An electron in an orthorhombic nanocrystal with 14 facets

In nm, the crystal is cut out by y ≤ 3, x + y ≤ 5 and x + y + z ≤ 7, with their images under all sign changes. Bound the lowest eigenvalue λ of the continuum −∇² with hard walls, and the confinement energy 38.1λ/m meV for an effective mass of m = 0.2 electron masses.

Bounds are rounded outwards (lower ones down, upper ones up). Gaps, percentages and energies in meV come from the printed bounds.

facet | copies | corners | area | distance from (0, 0, 0) | copies×area/distance
y = 3 | 2 | (−2, 3, −2), (−2, 3, 2), (0, 3, 4), (2, 3, 2), (2, 3, −2), (0, 3, −4) | 24 | 3 | 16
x + y = 5 | 4 | (5, 0, −2), (2, 3, −2), (2, 3, 2), (5, 0, 2) | 12√2 | 5√2/2 | 96/5
x + y + z = 7 | 8 | (5, 0, 2), (2, 3, 2), (0, 3, 4), (0, 0, 7) | 21√3/2 | 7√3/3 | 36

The volume is 48 + 80 + 196 = 324, and a ball of that volume has a lower level (Faber–Krahn), so λ ≥ 0.5436. A trial state that is constant on scaled copies of the surface gives λ ≤ π²Σ(area/distance)/(3×volume) ≈ π²×71.200/(3×324.00), at most 0.7230.

The section at height z or −z has the area S = 42 for 0 ≤ z ≤ 2, 66 − 12z for 2 ≤ z ≤ 4 and 98 − 28z + 2z² for 4 ≤ z ≤ 7. By Faber–Krahn in the plane it costs at least V = (2.4048255…)²π/S, so the lowest level of −f″ + Vf is a lower bound. With each slab's least V, integrate −f″ + Vf = 0.552f downwards from f(7) = 0:

down to z | largest S | V ≥ | −f′/f
6.8 | 0.08000 | 227 | 15.1
6.4 | 0.7200 | 25.2 | 5.06
6 | 2.000 | 9.08 | 3.08
5.6 | 3.920 | 4.63 | 2.19
5.2 | 6.480 | 2.80 | 1.68
4.8 | 9.680 | 1.87 | 1.33
4.4 | 13.52 | 1.34 | 1.08
4 | 18.00 | 1.00 | 0.884
3.6 | 22.80 | 0.796 | 0.727
3.2 | 27.60 | 0.658 | 0.596
2.8 | 32.40 | 0.560 | 0.484
2.4 | 37.20 | 0.488 | 0.384
2 | 42.00 | 0.432 | 0.291
1.6 | 42.00 | 0.432 | 0.217
1.2 | 42.00 | 0.432 | 0.155
0.8 | 42.00 | 0.432 | 0.100
0.4 | 42.00 | 0.432 | 0.050
0 | 42.00 | 0.432 | 0.0018

With no node and f still growing at the middle, λ ≥ 0.552. Among states even under x → −x, y → −y and z → −z, Liu's Crouzeix–Raviart bound (9998 faces) puts the first two levels above 0.586 and 1.37. Given the second, Lehmann–Goerisch turns each Ritz upper bound into a lower one, here with polynomials on 51 tetrahedra:

degree | functions | lower | upper | gap/upper | time
2 | 68 | 0.608 | 0.630 | 3.5% | 20 ms
3 | 228 | 0.61735 | 0.61815 | 0.13% | 30 ms
4 | 540 | 0.61766 | 0.61782 | 0.026% | 50 ms
6 | 1824 | 0.617734 | 0.617757 | 0.0037% | 0.4 s

With 0.617734 ≤ λ ≤ 0.617757, the energy is 117.678 to 117.683 meV, of which Faber–Krahn proves 88% and the slices 89%. The lowest level that is odd under x → −x lies in [1.20938, 1.20984], by the same method, so it is 112.70 to 112.80 meV higher. The lowest level that is odd under y → −y lies in [1.5373, 1.5384], by the same method, so it is 175.17 to 175.39 meV higher. The lowest level that is odd under z → −z lies in [1.02252, 1.02278], by the same method, so it is 77.107 to 77.162 meV higher.